Quantum Max Cut on a triangulated polyhedron with 12 vertices, with weights

On 12 qubits, hᵢⱼ = (1 − SWAPᵢⱼ)/2 projects on a singlet. Bound the top eigenvalue λ of Σ w hᵢⱼ over the 30 edges:
w = 3 on 1–9, 2–4, 3–5, 4–5, 4–9, 5–6, 5–10, 9–10, 9–12, 10–11
w = 2 on 1–4, 1–8, 3–4, 3–7, 6–7, 6–10, 7–8, 8–12, 10–12
w = 1 on 1–2, 2–3, 2–7, 2–8, 4–10, 5–7, 6–11, 7–11, 8–9, 8–11, 11–12

Bounds are rounded outwards (lower ones down, upper ones up). Percentages come from the printed bounds, and the share of λ that the matching achieves is rounded down.

Any state's score bounds λ from below. A maximum cut, {1,2,5,7,9,11,12} | {3,4,6,8,10}, misses 1–2, 1–9, 2–7, 3–4, 4–10, 5–7, 6–10, 7–11, 9–12, 11–12, and scores 43/2 as a product state. Singlets on the matching 1–8, 2–4, 3–7, 5–6, 9–12, 10–11 leave 1/4 on the other edges, and score 16 + 43/4 = 26.75.

From above, a star of d edges has Σh ≤ (d+1)/2, so the positive parts of 2⟨h⟩ − 1 form a fractional matching. Its dual, yᵢ + yⱼ ≥ w with y = 3 on {4,10}, 2 on {5,9} and 1 on {1,3,6,7,8,12} (0 elsewhere), gives λ ≤ (59 + 16)/2 = 37.5.

Squares of Hermitian operators are nonnegative, and expand by h² = h and {hᵢⱼ, hᵢₖ} = (hᵢⱼ + hᵢₖ − hⱼₖ)/2. Images are under the 4 symmetries generated by (1 3)(5 9)(6 12)(7 8) and (1 6)(2 11)(3 12)(4 10)(5 9)(7 8).
  (8 − 2(h₁,₄ + h₃,₄ + h₄,₅ + h₄,₉) − 5h₂,₄)² = 64 − 17(h₁,₄ + h₃,₄ + h₄,₅ + h₄,₉) − 35h₂,₄ − 5(h₁,₂ + h₂,₃ + h₂,₅ + h₂,₉) − 2(h₁,₃ + h₁,₅ + h₁,₉ + h₃,₅ + h₃,₉ + h₅,₉), weight 6, 2 images
  (3 − (h₁,₈ + h₂,₈ + h₇,₈ + h₈,₁₁ + h₈,₁₂))² = 9 − 3(h₁,₈ + h₂,₈ + h₇,₈ + h₈,₁₁ + h₈,₁₂) − 0.5(h₁,₂ + h₁,₇ + h₁,₁₁ + h₁,₁₂ + h₂,₇ + h₂,₁₁ + h₂,₁₂ + h₇,₁₁ + h₇,₁₂ + h₁₁,₁₂), weight 3, 2 images
  (4 − 2(h₁,₈ + h₈,₁₂) − (h₂,₈ + h₇,₈ + h₈,₁₁))² = 16 − 7(h₁,₈ + h₈,₁₂) − 4(h₂,₈ + h₇,₈ + h₈,₁₁) − (h₁,₂ + h₁,₇ + h₁,₁₁ + h₂,₁₂ + h₇,₁₂ + h₁₁,₁₂) − 2h₁,₁₂ − 0.5(h₂,₇ + h₂,₁₁ + h₇,₁₁), weight 17, 2 images
  (9 − 4(h₁,₈ + h₈,₁₂) − 2(h₂,₈ + h₈,₁₁) − 3h₇,₈)² = 81 − 34(h₁,₈ + h₈,₁₂) − 19(h₂,₈ + h₈,₁₁) − 27h₇,₈ − 4(h₁,₂ + h₁,₁₁ + h₂,₁₂ + h₁₁,₁₂) − 6(h₁,₇ + h₇,₁₂) − 8h₁,₁₂ − 3(h₂,₇ + h₇,₁₁) − 2h₂,₁₁, weight 1, 2 images
  (10 − 5(h₁,₉ + h₉,₁₂) − 4(h₄,₉ + h₉,₁₀))² = 100 − 42.5(h₁,₉ + h₉,₁₂) − 36(h₄,₉ + h₉,₁₀) − 10(h₁,₄ + h₁,₁₀ + h₄,₁₂ + h₁₀,₁₂) − 12.5h₁,₁₂ − 8h₄,₁₀, weight 6, 2 images
  (3 − 2(h₁,₂ + h₁,₄ + h₂,₄))² = 9 − 6(h₁,₂ + h₁,₄ + h₂,₄), weight 9, 4 images
  (3 − 2(h₁,₈ + h₁,₉ + h₈,₉))² = 9 − 6(h₁,₈ + h₁,₉ + h₈,₉), weight 9, 4 images
  (3 − 2(h₄,₅ + h₄,₁₀ + h₅,₁₀))² = 9 − 6(h₄,₅ + h₄,₁₀ + h₅,₁₀), weight 1, 2 images
The weighted sum is ≥ 0, with constant 2×6×64 + 2×3×9 + 2×17×16 + 2×81 + 2×6×100 + 4×9×9 + 4×9×9 + 2×9 = 3394. Dropping non-edges, each coefficient of −h should reach 108w:
  1–2, 2–3, 6–11, 11–12: 6×5 + 3×0.5 + 17×1 + 4 + 9×6 = 106.5, short by 1.5 each
  1–4, 3–4, 6–10, 10–12: 6×17 + 6×10 + 9×6 = 216
  1–8, 3–7, 6–7, 8–12: 3×3 + 17×7 + 34 + 9×6 = 216
  1–9, 3–5, 5–6, 9–12: 6×2 + 6×42.5 + 9×6 = 321, short by 3 each
  2–4, 10–11: 6×35 + 2×9×6 = 318, short by 6 each
  2–7, 2–8, 7–11, 8–11: 3×0.5 + 3×3 + 17×0.5 + 17×4 + 3 + 19 = 109
  4–5, 4–9, 5–10, 9–10: 6×17 + 6×36 + 6 = 324
  4–10: 2×6×8 + 2×6 = 108
  5–7, 8–9: 2×9×6 = 108
  7–8: 2×3×3 + 2×17×4 + 2×27 = 208, short by 8
Since h ≤ 1, λ ≤ (3394 + 38)/108 < 31.7778.

Diagonalization certifies 29.7656 ≤ λ ≤ 29.7657. Measured from the lower end, the stars are 26% off and these squares 6.8%. At level k of a hierarchy, a semidefinite program finds the best sum of squares of degree-k polynomials in Paulis or swaps:
  Pauli level 1 (23 moments): λ ≤ 38.7837, 30% off
  swap level 1 (428 moments, 0.2 s): λ ≤ 29.9853, 0.74% off
  Pauli level 2 (428 moments, 0.4 s): λ ≤ 29.8778, 0.38% off

Uncertified ⟨h⟩ at swap level 1 (in brackets, the top eigenstate), for one edge of each symmetry class: 0.34 (0.31) on 1–2, 0.24 (0.22) on 1–4, 0.70 (0.71) on 1–8, 0.69 (0.70) on 1–9, 0.89 (0.93) on 2–4, 0.29 (0.27) on 2–7, 0.43 (0.40) on 4–5, 0.21 (0.22) on 4–10, 0.07 (0.06) on 5–7, 0.47 (0.46) on 7–8.

Total spin 6 scores 0. For each lower total spin S, the top eigenvalue, and its bound from swap level 1 with ⟨hS²⟩ = S(S+1)⟨h⟩ imposed:
  S = 5, irrep [11,1], dimension 12 − 1 = 11: x/2 ≈ 9.772, where x⁴ − 48x³ + 816x² − 5848x + 15036 = 0; bound 9.773
  S = 4, irrep [10,2], dimension 66 − 12 = 54: 17.089; bound 17.470
  S = 3, irrep [9,3], dimension 220 − 66 = 154: 22.500; bound 23.167
  S = 2, irrep [8,4], dimension 495 − 220 = 275: 25.721; bound 27.046
  S = 1, irrep [7,5], dimension 792 − 495 = 297: 28.272; bound 29.276
  S = 0, irrep [6,6], dimension 924 − 792 = 132: 29.766; bound 29.986
Only S = 0 has a bound reaching λ.

By the printed squares alone, the matching achieves 26.75/31.7778 ≥ 84.1% of λ.